Nucleation of superconductivity in a film in a stepped magnetic field

The linearized Ginzburg–Landau operator H = −∂²/∂x² + (−i∂/∂y − A(x))² + V(x) acts in the continuum strip, with ∂ψ/∂x = 0 at x = 0 and ∂ψ/∂x = 0 at x = 2.5. The field B = A′ is 0.5 for 0 < x < 0.5, 2 for 0.5 < x < 1 and 1 for 1 < x < 2.5, and A(0) = 0. V is 0.5 for 0 < x < 0.5, and otherwise 0. Enclose E, the bottom of the spectrum.

Bounds are rounded outwards (lower ones down, upper ones up), and the least values of G and the parabolas' minima are rounded down. Gaps come from the printed numbers.

Here A = ½x, 2x − 0.75 and x + 0.25 in turn. For ψ = e^(iky)f(x), the potential for f is (A − k)² + V, with lowest level E(k).

From above, take f = 15 + 28x − 4x² on 0 < x < 2.5.
x | ∫f² | ∫f′² | ∫Af² | ∫A²f²
0 to 0.5 | 7253/30 | 1016/3 | 8657/240 | 21911/3360
0.5 to 1 | 17153/30 | 728/3 | 3677/8 | 465489/1120
1 to 2.5 | 39573/10 | 312 | 16623/2 | ≈18149.9
The best k is ⟨A⟩ ≈ 1.84605, with energy 0.1872 + 3.8928 − 3.4079 + 0.0253 (the last from V), so E ≤ 0.698.

At k = 2, for any continuous F, expanding ∫(f′ + Ff)² ≥ 0 bounds E(k) by the least of G = F′ − F² + (A − 2)² + V.
x | F | G | least
0 to 0.25 | −2.96x | 1.54 − 2x − 8.5116x² | 0.508
0.25 to 0.5 | −0.31 − 1.72x | 2.6839 − 3.0664x − 2.7084x² | 0.473
0.5 to 0.75 | −1.27 + 0.2x | 6.1496 − 10.492x + 3.96x² | 0.508
0.75 to 1 | −1.72 + 0.8x | 5.4041 − 8.248x + 3.36x² | 0.516
1 to 1.25 | −1.68 + 0.76x | 1.0001 − 0.9464x + 0.4224x² | 0.469
1.25 to 1.5 | −1.68 + 0.76x | 1.0001 − 0.9464x + 0.4224x² | 0.477
1.5 to 1.75 | −1.62 + 0.72x | 1.1581 − 1.1672x + 0.4816x² | 0.490
1.75 to 2 | −1.41 + 0.6x | 1.6744 − 1.808x + 0.64x² | 0.470
2 to 2.25 | −1.17 + 0.48x | 2.1736 − 2.3768x + 0.7696x² | 0.498
2.25 to 2.5 | −0.63 + 0.24x | 2.9056 − 3.1976x + 0.9424x² | 0.481
The boundary terms have the right sign, as F(0) = 0 ≥ 0 and F(2.5) = −0.03 ≤ 0, so E(2) ≥ 0.469, against an uncertified estimate of 0.623.

A ranges from 0 to 2.75, and beyond those k the potential only rises. In between, E(k) − k² is a minimum of functions linear in k, so it's concave and lies above its chords. Fine step potentials bound E(k) at each node:
k | E(k) ≥ | parabola below E back to the last node (rounded) | its minimum
0 | 1.335 | – | –
0.9 | 0.872 | k² − 1.4144k + 1.3350 | 0.834 at 0.71
1.4 | 0.750 | k² − 2.5440k + 2.3516 | 0.733 at 1.27
1.8 | 0.640 | k² − 3.4750k + 3.6550 | 0.636 at 1.74
2 | 0.622 | k² − 3.8900k + 4.4020 | 0.618 at 1.95
2.2 | 0.649 | k² − 4.0650k + 4.7520 | 0.620 at 2.03
2.75 | 1.020 | k² − 4.2755k + 5.2150 | 0.649 at 2.2
The weakest stretch, 1.8 to 2, gives E ≥ 0.618.

Finite elements at k = 1.987 give E ≤ 0.62259. Adding nodes where the bound is weakest, with each E(k) bounded to five places:
nodes | weakest k | lower | gap/max abs(B) | seconds
2 | 1.43 | −0.8 | 0.71 | 0.05
4 | 0.91 | 0.50 | 0.061 | 0.08
7 | 1.94 | 0.6194 | 0.0016 | 0.1
10 | 1.99 | 0.62247 | 6.0e-5 | 0.2
With 10 nodes, the parabolas stay above the unrounded upper bound outside [1.94, 2], so any minimizing k lies there.

At k = 1.987, ⟨x⟩ ≈ 1.76, ⟨(A − k)²⟩ ≈ 0.336 and E″ ≈ 1.1, and the regions hold 0.0222, 0.0717 and 0.9061 of the state (uncertified). The commutator bound H ≥ B + V ≥ 1 is false here, as it omits a boundary term.